Casimir inequalities for a spin-(½, 3/2, ½, 1, ½) Heisenberg strip with five sites, two triangles and one pendant spin per cell

Each cell n ∈ ℤ has spins aₙ, bₙ, cₙ, dₙ and fₙ of lengths ½, 3/2, ½, 1 and ½ (ħ = 1), and

H = Σₙ [aₙ·bₙ + bₙ·cₙ + aₙ·cₙ + aₙ·dₙ + cₙ·dₙ + cₙ·aₙ₊₁ + dₙ·fₙ].

Bound the ground-state energy per cell, e, in exact rationals by adding angular momenta.

Bounds and percentage ranges are rounded outwards (lower ends down, upper ends up), but a fraction's decimal after ≈ is rounded to the nearest. The gap and percentages come from the printed bounds.

Averaged over n, let x = ⟨aₙ·bₙ + bₙ·cₙ⟩/2, y = ⟨aₙ·cₙ⟩, z = ⟨aₙ·dₙ + cₙ·dₙ⟩/2, u = ⟨cₙ·aₙ₊₁⟩ and v = ⟨dₙ·fₙ⟩, so that e = 2x + y + 2z + u + v. A block here is two groups of spins, with one coupling inside each and one between them. The pairs in a group of total length A add up to [A(A + 1) − Σs(s + 1)]/2, and groups of lengths A ≥ B have a scalar product in [−B(A + 1), AB]. A block's lowest level, averaged over its images under the lattice's symmetries, is a linear inequality on the means, and a linear program combines these.

Single bonds give x ≥ −5/4, y ≥ −3/4, z ≥ −1, u ≥ −3/4 and v ≥ −1, so e ≥ −5/2 − 3/4 − 2 − 3/4 − 1 = −7.

Blocks of three spins:
- With a₁ + c₁ of length 0 or 1, 2 b₁·(a₁ + c₁) + 5 a₁·c₁ is at least 0 − 15/4 = −15/4 or −5 + 5/4 = −15/4, so 4x + 5y ≥ −15/4 (the last optimum had −35/4).
- c₁·(b₁ + d₁) ≥ −½×(5/2 + 1), so x + z ≥ −7/4 (was −9/4).
- c₁·(b₁ + a₂) ≥ −½×(2 + 1), so x + u ≥ −3/2 (was −2).
- c₁·(d₁ + a₂) ≥ −½×(3/2 + 1), so z + u ≥ −5/4 (was −7/4).
Then e = (1/5)(4x + 5y) + (11/10)(x + z) + (1/10)(x + u) + (9/10)(z + u) + v ≥ −3/4 − 77/40 − 3/20 − 9/8 − 1 = −99/20 = −4.95. An optimal point is x = −1, y = 1/20, z = −3/4, u = −1/2, v = −1.

Blocks of four spins:
- With a₁ + c₁ of length 0 or 1, 2 (a₁ + c₁)·(b₁ + d₁) + 7 a₁·c₁ is at least 0 − 21/4 = −21/4 or −7 + 7/4 = −21/4, so 4x + 7y + 4z ≥ −21/4 (was −133/20).
- c₁·(b₁ + d₁ + a₂) ≥ −½×(3 + 1), so x + z + u ≥ −2 (was −9/4).
Then e = (1/7)(4x + 7y + 4z) + (3/7)(x + z) + (x + z + u) + v ≥ −3/4 − 3/4 − 2 − 1 = −9/2 = −4.5. An optimal point is x = −1, y = 1/4, z = −3/4, u = −1/4, v = −1. Such blocks of five or six gain nothing in x, y, z, u and v alone.

All two-group blocks of up to six among seven consecutive spins (ordered a₁, b₁, c₁, d₁, f₁, a₂, …), with 22 unknowns, stay at −9/2.

From above, take products of blocks in which two groups at full length are coupled to their least total spin. The projection theorem gives the moments, and a bond between blocks has their product. Periods of 1 and 2 cells were searched.
- Single spins, repeated every two cells: point a₁, c₁, f₁, b₂, d₂ up and b₁, d₁, a₂, c₂, f₂ down. Then x = −3/4, y = 1/4, z = −1/2, u = −1/4 and v = −1/2, so e ≤ −3.
- Pairs, repeated every two cells: couple b₁ with a₁ to total spin 1, pointing up, so that ⟨a₁·b₁⟩ = −5/4, ⟨bᶻ₁⟩ = 5/4 and ⟨aᶻ₁⟩ = −1/4; likewise b₂ with c₂, pointing down; couple d₁ with f₁ to total spin ½, pointing up, so that ⟨d₁·f₁⟩ = −1, ⟨dᶻ₁⟩ = 2/3 and ⟨fᶻ₁⟩ = −1/6; likewise d₂ with f₂, pointing down; point a₂ up and c₁ down. Then x = (−2×5/4 − 2×5/8)/4 = −15/16, y = 1/8, z = (−2×1/3 − 2×1/6)/4 = −1/4, u = (−1/4 − 1/16)/2 = −5/32 and v = −1, so e ≤ −109/32 ≈ −3.4063.
- Up to five spins, repeated every two cells: couple b₁ + d₁ (spin 5/2) with a₁ + c₁ + f₁ (spin 3/2) to total spin 1, pointing up, so that, for example, ⟨a₁·b₁⟩ = −21/20, ⟨a₁·d₁⟩ = −7/10, ⟨bᶻ₁⟩ = 21/20, ⟨dᶻ₁⟩ = 7/10 and ⟨aᶻ₁⟩ = −1/4; likewise b₂ + d₂ with a₂ + c₂ + f₂, pointing down. Then x = −21/20, y = 1/4, z = −7/10, u = −1/16 and v = −7/10, so e ≤ −321/80 = −4.0125.

Numerically, locally translation-invariant density matrices on 9 spins certify e ≥ −4.295 (3 s for the best cluster tried), and a matrix-product state of bond dimension 32 certifies e ≤ −4.258 (2 s). The gap between the rational bounds −9/2 and −321/80 is 0.488, about 11% of |e| ≈ 4.258. By the numerical bounds, the rational lower bound's own error is 42 to 50% of that gap.

The matrix-product state has x = −1.058, y = 0.241, z = −0.618, u = −0.206 and v = −0.941 (uncertified). Its excess over −9/2 is the sum of each inequality's slack times its multiplier:

inequality | slack | multiplier | product
4x + 7y + 4z ≥ −21/4 | 0.233 | 1/7 | 0.033
x + z ≥ −7/4 | 0.074 | 3/7 | 0.032
x + z + u ≥ −2 | 0.118 | 1 | 0.118
v ≥ −1 | 0.059 | 1 | 0.059

These products, from the rounded means, add up to 0.242.